10 repelling beads joined by 14 springs

Classical beads a to j move in three dimensions. Each of the springs ab, aj, bc, bg, bi, cd, ci, cj, de, dg, dh, ef, fg, gh has the energy r²/2, and each of the 45 pairs of beads adds 1/r, r being their distance. Springs can cross. Enclose the lowest energy E₀.

Bounds are rounded outwards (lower ones down, upper ones up), the best c down, and energies in other dimensions up. Unless stated otherwise, gaps come from the printed bounds.

For any w > 0, 1/r ≥ m(w) − wr²/2 with m = (3/2)w^(1/3), and equality at w = 1/r³. Giving each pair a weight w leaves Σ m(w) plus a quadratic form in the positions, with the matrix Ω = L − L(w), where L is the springs' graph Laplacian and L(w) that of the weights. So Ω ⪰ 0 proves E₀ ≥ Σ m(w).

Equal weights. The degrees are 2, 4, 4, 4, 2, 2, 4, 2, 2, 2, and det(λ − L) = λ(λ² − 5λ + 5)(λ² − 7λ + 11)(λ² − 9λ + 17)(λ³ − 7λ² + 11λ − 4). Its lowest nonzero root, 0.52717, must cover the eigenvalue 10w of L(w), so w = 0.05271 (rounded down) and E₀ ≥ 25.30.

Paths. There are 14, 18, 11, 2 pairs at graph distances D = 1, 2, 3, 4. Try w = c/D³. By Cauchy–Schwarz a pair's r² is at most D times the sum of r² along a shortest path, so it loads each spring there by c/D², shared equally among such paths. The loads, divided by c, are
bg cd: 1 + 5/4 + (11/2)/9 + 1/16 = 2.9236
ab cj de fg: 1 + 3/4 + 3/9 + 1/16 = 2.1458
bc dg: 1 + 2/4 + (4/3)/9 + (1/2)/16 = 1.6794
bi ci dh gh: 1 + 2/4 + (3/2)/9 = 1.6667
aj ef: 1 + 1/4 + (2/3)/9 + (1/2)/16 = 1.3553
Loads up to 1 keep Ω ⪰ 0, so c ≈ 0.3420. The unrounded c gives m ≈ 1.0490, 0.5245, 0.3497, 0.2623 and E₀ ≥ 28.49. Testing Ω directly allows c = 0.4717, for 31.72.

Free weights. E is convex in the Gram matrix of the beads, so its minimum in 9 dimensions is easy to find, and its unrounded distances give the best w, here rounded down.
pairs | D | r | w | m | r in 3D
ab cj de fg | 1 | 1.377 | 0.383 | 1.08933 | 1.38
aj ef | 1 | 1.125 | 0.702 | 1.33312 | 1.13
bc dg | 1 | 1.081 | 0.791 | 1.38724 | 1.08
bg cd | 1 | 1.638 | 0.227 | 0.91503 | 1.64
bi ci dh gh | 1 | 1.176 | 0.614 | 1.27491 | 1.17
ac bj df eg | 2 | 1.764 | 0.182 | 0.85006 | 1.77
ag bf ce dj | 2 | 2.868 | 0.0423 | 0.52264 | 2.87
ai eh fh ij | 2 | 1.910 | 0.143 | 0.78440 | 1.90
bd cg | 2 | 1.962 | 0.132 | 0.76375 | 1.96
bh ch di gi | 2 | 2.393 | 0.0729 | 0.62661 | 2.40
ad be cf gj | 3 | 3.073 | 0.0344 | 0.48784 | 3.08
af ej | 3 | 4.052 | 0.015 | 0.36993 | 4.20
ah ei fi hj | 3 | 3.502 | 0.0232 | 0.42781 | 3.32
hi | 3 | 2.978 | 0.0378 | 0.50341 | 3.23
ae fj | 4 | 4.206 | 0.0134 | 0.35628 | 4.35
Ω has the diagonal 0.462, 1.521, 1.521, 1.521, 0.462, 0.462, 1.521, 0.256, 0.256, 0.462, and exact elimination finds only the positive pivots 0.462, 0.697, 1.45, 1.04, 0.09, 0.01, 0.006, 0.001, 0.002. So E₀ ≥ 35.008. Weights of 14 digits (<0.01 s) give 35.0253, and with the best of 150 descents in 3D,
35.0253 ≤ E₀ ≤ 35.0352.

Relative to the upper bound, the gap is 28% with equal weights, 19% with paths, 9.5% with the best c and 0.028% with free weights. The relaxed optimum spans 4 dimensions (numerically), with Σx² = 21.6, 2.43, 1.95, 1.81 along its principal axes. The trial has Σx² = 22.1, 3.40, 2.44. Of the gap, from unrounded values, 0.5% is the quadratic form Ω, and the tangents lose 99.5%, led by the rows of ah (46.3%), hi (33.6%) and af (9.6%). The best energies found in 1D (42.9850) and in 2D (36.0499) obey the same bound.